At which order in the interaction does each density-matrix bound fail? Phosphinoborane (H₂BPH₂), (6e, 6o)

The model geometry is Cs, with these bond lengths in Å: B–P 1.86; B–H1, B–H2 1.20; P–H3, P–H4 1.41. Angles: H1–B–P 119°, H3–P–B 105°. Dihedrals: H1–B–P–H3 42°, H2–B–P–H3 −148°. H is the Coulomb Hamiltonian of 6 electrons in the 6 active orbitals of a ¹A′ CASSCF/cc-pVDZ solution, with 9 inner orbitals (7 a′, 2 a″) kept full. The orbitals listed are the canonical Hartree–Fock orbitals of this H. This finite model is defined by its integrals in double precision, and its lower bounds say nothing about the continuum.

Orbitals (Cs labels; main atomic weights):
1 (a′): σ(B–H); H1/H2 1s 47%, B 2s 34%
2 (a″): σ(B–H); B 2p 51%, H1/H2 1s 48%
3 (a′): σ(B–P); P 3p 65%, B 2p 23%
4 (a′): σ*(B–P); B 2p 39%, P 3p 26%, non-valence 18%
5 (a′): σ*(B–H); H1/H2 1s 47%, B 2s 31%
6 (a″): σ*(B–H); H1/H2 1s 50%, B 2p 43%

The determinant Φ with occupations |222000⟩ lies at −367.7241 hartree. E is H's lowest singlet eigenvalue, in millihartree (mEh) from there, and −E will be called the correlation energy. Now let F be Φ's Fock operator and H(λ) = F + λ(H − F), with integrals again in double precision. E(λ) is its lowest singlet eigenvalue minus ⟨Φ|H(λ)|Φ⟩. How do the lower bounds on E(λ)/λ² depend on λ?

Energy bounds are rounded outwards (lower ones down, upper ones up). The gaps and percentages that follow come from the printed numbers, and are rounded up where marked ≤.

⟨H⟩ is linear in the one- and two-electron density matrices (the moments), so its minimum under conditions that every state obeys is a lower bound, here certified in interval arithmetic. The minimizing moments are called the optimum. With annihilators a, occupations n = a†a and their total N, ⟨B†B⟩ ≥ 0 for any linear combination B of monomials aa (D), a†a† (Q) or a†a (G). For aaa (T1) or a†aa (T2), the three-electron terms cancel in ⟨B†B + BB†⟩ ≥ 0. The moments are spin-invariant, and obey the sum rules ⟨X(N − 6)⟩ = ⟨XS_z⟩ = 0 for X = 1 or a†a.

The orbital energies are −634, −501, −379, 262, 649, 698 mEh. As λ → 0, E/λ² tends to the MP2 energy. In it, moving electrons i,j → a,b gives −c(x² + y² − xy)/Δ, with the repulsion integrals x = (i,a|j,b) and y = (i,b|j,a), the rise Δ in orbital energies, and c = 1, 2 or 4 orderings of the indices. The largest terms are:
3,3 → 4,4: (3,4|3,4) = 92, so −92²/1282 = −6.6
1,2 → 5,6: (1,5|2,6) = 72 and (1,6|2,5) = 51, so −4×(72² + 51² − 72×51)/2482 = −6.6
2,2 → 6,6: (2,6|2,6) = 96, so −96²/2398 = −3.8
1,1 → 5,5: (1,5|1,5) = 88, so −88²/2566 = −3.0
2,2 → 5,5: (2,5|2,5) = 69, so −69²/2300 = −2.1
1,3 → 4,4: (1,4|3,4) = −29, so −2×29²/1537 = −1.1
2,3 → 4,6: (2,4|3,6) = 2 and (2,6|3,4) = 23, so −4×(2² + 23² − 2×23)/1840 = −1.1
From unrounded integrals, all terms add up to −28.52 (uncertified).

Bounds on E/λ², from above by the numerically exact full-CI state Ψ, with each gap as a share of that correlation energy. Pauli caps each spin orbital at one electron, and – was not solved.
λ | weight of Φ | upper | D+Pauli | DQ | DG | DQG | DQG+T1 | DQG+T1+T2
1/32 | 0.99999 | −28.8194 | −27209 (94312%) | −91.0 (216%) | −31.03 (7.7%) | −30.263 (5.0%) | −28.9712 (0.53%) | –
1/16 | 0.99994 | −29.1217 | −13681 (46879%) | −91.4 (214%) | −31.36 (7.7%) | −30.586 (5.0%) | −29.2725 (0.52%) | –
1/8 | 0.9998 | −29.7469 | −6916 (23149%) | −92.3 (210%) | −32.04 (7.7%) | −31.257 (5.1%) | −29.8962 (0.50%) | −29.7471 (≤ 0.00068%)
1/4 | 0.9989 | −31.0867 | −3533 (11265%) | −94.0 (202%) | −33.50 (7.8%) | −32.698 (5.2%) | −31.2348 (0.48%) | −31.0872 (0.0016%)
1/2 | 0.9947 | −34.1908 | −1842 (5287%) | −98.0 (187%) | −36.91 (8.0%) | −36.059 (5.5%) | −34.3523 (0.47%) | −34.1935 (0.0079%)
1 | 0.966 | −42.9036 | −1004 (2240%) | −110.2 (157%) | −46.61 (8.6%) | −45.58 (6.2%) | −43.235 (0.77%) | −42.9255 (0.051%)
2 | 0.523 | −87.543 | −645 (637%) | −418 (377%) | −97.69 (12%) | −93.78 (7.1%) | −89.182 (1.9%) | −88.057 (0.59%)
−1/2 | 0.9973 | −24.5327 | −2060 (8297%) | −84.9 (246%) | −26.401 (7.6%) | −25.714 (4.8%) | −24.7125 (0.73%) | −24.5334 (0.0029%)
−1 | 0.992 | −21.5613 | −1133 (5155%) | −81.9 (280%) | −23.216 (7.7%) | −22.600 (4.8%) | −21.774 (0.99%) | −21.5637 (0.011%)
seconds at λ = 1 | – | – | 0.06 | 0.08 | 0.1 | 0.2 | 0.3 | 1.1

If a gap in E goes as λᵖ, then doubling λ multiplies the gap in E/λ² by 2ᵖ⁻².
conditions | λ | p
D+Pauli | 1/32 to 1/16 | 2 + log₂(13651.8783/27180.1806) = 1.0
DQ | 1/32 to 1/16 | 2 + log₂(62.2783/62.1806) = 2.0
DG | 1/32 to 1/16 | 2 + log₂(2.2383/2.2106) = 2.0
DQG | 1/32 to 1/16 | 2 + log₂(1.4643/1.4436) = 2.0
DQG+T1 | 1/32 to 1/16 | 2 + log₂(0.1508/0.1518) = 2.0
DQG+T1+T2 | 1/2 to 1 | 2 + log₂(0.0219/0.0027) = 5.0
To judge by these couplings: D+Pauli fails already at first order; DQ, DG, DQG and DQG+T1 get the second-order (MP2) term wrong; DQG+T1+T2 has an error that falls much faster than λ².

An eigenvalue is the least value of a condition's mean square over B with coefficients of norm 1. These are uncertified, like the moments below (– if above −10⁻⁵).
λ | 1/8 | 1/4 | 1/2 | 1 | 2 | −1/2 | −1
G at the DQ optimum | −0.0049 | −0.020 | −0.086 | −0.39 | −2.0 | −0.061 | −0.17
T1 at the DQG optimum | −0.00003 | −0.00012 | −0.00059 | −0.0036 | −0.048 | −0.00036 | −0.0011
T2 at the DQG optimum | −0.00004 | −0.00018 | −0.00086 | −0.0054 | −0.070 | −0.00051 | −0.0015

At λ = 1/4, the DQ optimum violates G, for example on orbitals 5, 6 [σ*(B–H)]. Take B₁ = a†₅↑a₆↓ and B₂ = a†₆↑a₅↓.
rounded mean of | Ψ | DQ
B₁†B₁ = (1−n₅↑)n₆↓ = n₆↓ − n₅↑n₆↓ | 0.0002 | −0.0002
B₂†B₂ = n₅↓(1−n₆↑) = n₅↓ − n₅↓n₆↑ | 0.0002 | −0.0002
B₁†B₂ = a†₆↓a₅↑a†₆↑a₅↓ = −a†₆↑a†₆↓a₅↓a₅↑ | −0.0001 | −0.0009
The last column's −0.0002 for B₁ is already impossible, and the cross term makes it worse. For B = B₁ + B₂, ⟨B†B⟩ = −0.0002 − 0.0002 − 2×0.0009 = −0.0022, against 0.0002 in Ψ.

At λ = 1/4, the DQG optimum violates T1, for example on orbitals 1, 2 [σ(B–H)], 3 [σ(B–P)] and 5 [σ*(B–H)]. Take B₁ = a₅↓a₃↑a₂↑ and B₂ = a₅↓a₂↑a₁↑ (braces are anticommutators).
rounded mean of | Ψ | DQG
{B₁†, B₁} = n₂↑n₃↑n₅↓ + (1−n₂↑)(1−n₃↑)(1−n₅↓) = 1 − n₂↑ − n₃↑ − n₅↓ + n₂↑n₃↑ + n₂↑n₅↓ + n₃↑n₅↓ | 0.000151 | 0.000088
{B₂†, B₂} = n₁↑n₂↑n₅↓ + (1−n₁↑)(1−n₂↑)(1−n₅↓) | 0.000042 | 0.000029
{B₁†, B₂} = −[n₂↑n₅↓ − (1−n₂↑)(1−n₅↓)]a†₃↑a₁↑ = (1 − n₂↑ − n₅↓)a†₃↑a₁↑ | 0.000050 | 0.000090
In the last column the cross term's size exceeds the Cauchy–Schwarz limit √(0.000088×0.000029) = 0.000051. For B = B₁ − B₂, ⟨B†B + BB†⟩ = 0.000088 + 0.000029 − 2×0.000090 = −0.000063, against 0.000093 in Ψ.

At λ = 1/4, the DQG optimum violates T2, for example on orbitals 1 [σ(B–H)], 3 [σ(B–P)], 4 [σ*(B–P)] and 5 [σ*(B–H)]. Take B₁ = a†₃↓a₅↑a₁↑, B₂ = a†₁↓a₄↑a₁↑ and B₃ = a†₁↓a₅↑a₁↑.
rounded mean of | Ψ | DQG
{B₁†, B₁} = n₁↑(1−n₃↓)n₅↑ + (1−n₁↑)n₃↓(1−n₅↑) = n₃↓ − n₁↑n₃↓ + n₁↑n₅↑ − n₃↓n₅↑ | 0.000088 | 0.000074
{B₂†, B₂} = n₁↑(1−n₁↓)n₄↑ + (1−n₁↑)n₁↓(1−n₄↑) | 0.000151 | 0.000043
{B₃†, B₃} = n₁↑(1−n₁↓)n₅↑ + (1−n₁↑)n₁↓(1−n₅↑) | 0.000116 | 0.000040
{B₁†, B₂} = −[n₁↑ + (1−n₁↑)]a†₁↓a†₅↑a₄↑a₃↓ = −a†₁↓a†₅↑a₄↑a₃↓ | −0.000007 | −0.000024
{B₁†, B₃} = −[n₁↑n₅↑ − (1−n₁↑)(1−n₅↑)]a†₁↓a₃↓ = (1 − n₁↑ − n₅↑)a†₁↓a₃↓ | 0.000029 | 0.000067
{B₂†, B₃} = [n₁↑(1−n₁↓) − (1−n₁↑)n₁↓]a†₄↑a₅↑ = (n₁↑ − n₁↓)a†₄↑a₅↑ | 0.000033 | 0.000051
For B = B₁ + B₂ − B₃, the last column gives ⟨B†B + BB†⟩ = 0.000074 + 0.000043 + 0.000040 − 2×0.000024 − 2×0.000067 − 2×0.000051 = −0.000127, against 0.000217 in Ψ.

At λ = 2, the DQ optimum violates G, for example on orbitals 2 [σ(B–H)] and 6 [σ*(B–H)]. For B = a†₂↑a₆↑, B†B = (1−n₂↑)n₆↑ = n₆↑ − n₂↑n₆↑ has the mean 0.089 in Ψ, but −0.390 in that optimum.

At λ = −1, the DG optimum violates Q, for example on orbitals 1 [σ(B–H)], 3 [σ(B–P)] and 4 [σ*(B–P)]. Take B₁ = a†₄↑a†₄↓, B₂ = a†₃↑a†₃↓ and B₃ = a†₁↑a†₁↓.
rounded mean of | Ψ | DG
B₁†B₁ = (1−n₄↑)(1−n₄↓) = 1 − n₄↑ − n₄↓ + n₄↑n₄↓ | 0.9959 | 0.9959
B₂†B₂ = (1−n₃↑)(1−n₃↓) = 1 − n₃↑ − n₃↓ + n₃↑n₃↓ | 0.0027 | 0.0027
B₃†B₃ = (1−n₁↑)(1−n₁↓) = 1 − n₁↑ − n₁↓ + n₁↑n₁↓ | 0.0010 | 0.0009
B₁†B₂ = a₄↓a₄↑a†₃↑a†₃↓ = a†₃↑a†₃↓a₄↓a₄↑ | 0.0511 | 0.0533
B₁†B₃ = a₄↓a₄↑a†₁↑a†₁↓ = a†₁↑a†₁↓a₄↓a₄↑ | 0.0099 | 0.0149
B₂†B₃ = a₃↓a₃↑a†₁↑a†₁↓ = a†₁↑a†₁↓a₃↓a₃↑ | 0.0007 | −0.0003
For B = B₁ − 12B₂ − 8B₃, the last column gives ⟨B†B⟩ = 0.9959 + 144×0.0027 + 64×0.0009 − 24×0.0533 − 16×0.0149 − 192×0.0003 = −0.1329, against 0.1983 in Ψ.

The DQ gap is 18 times the DG gap with repulsion (λ = 1), and 36 times it with attraction (λ = −1).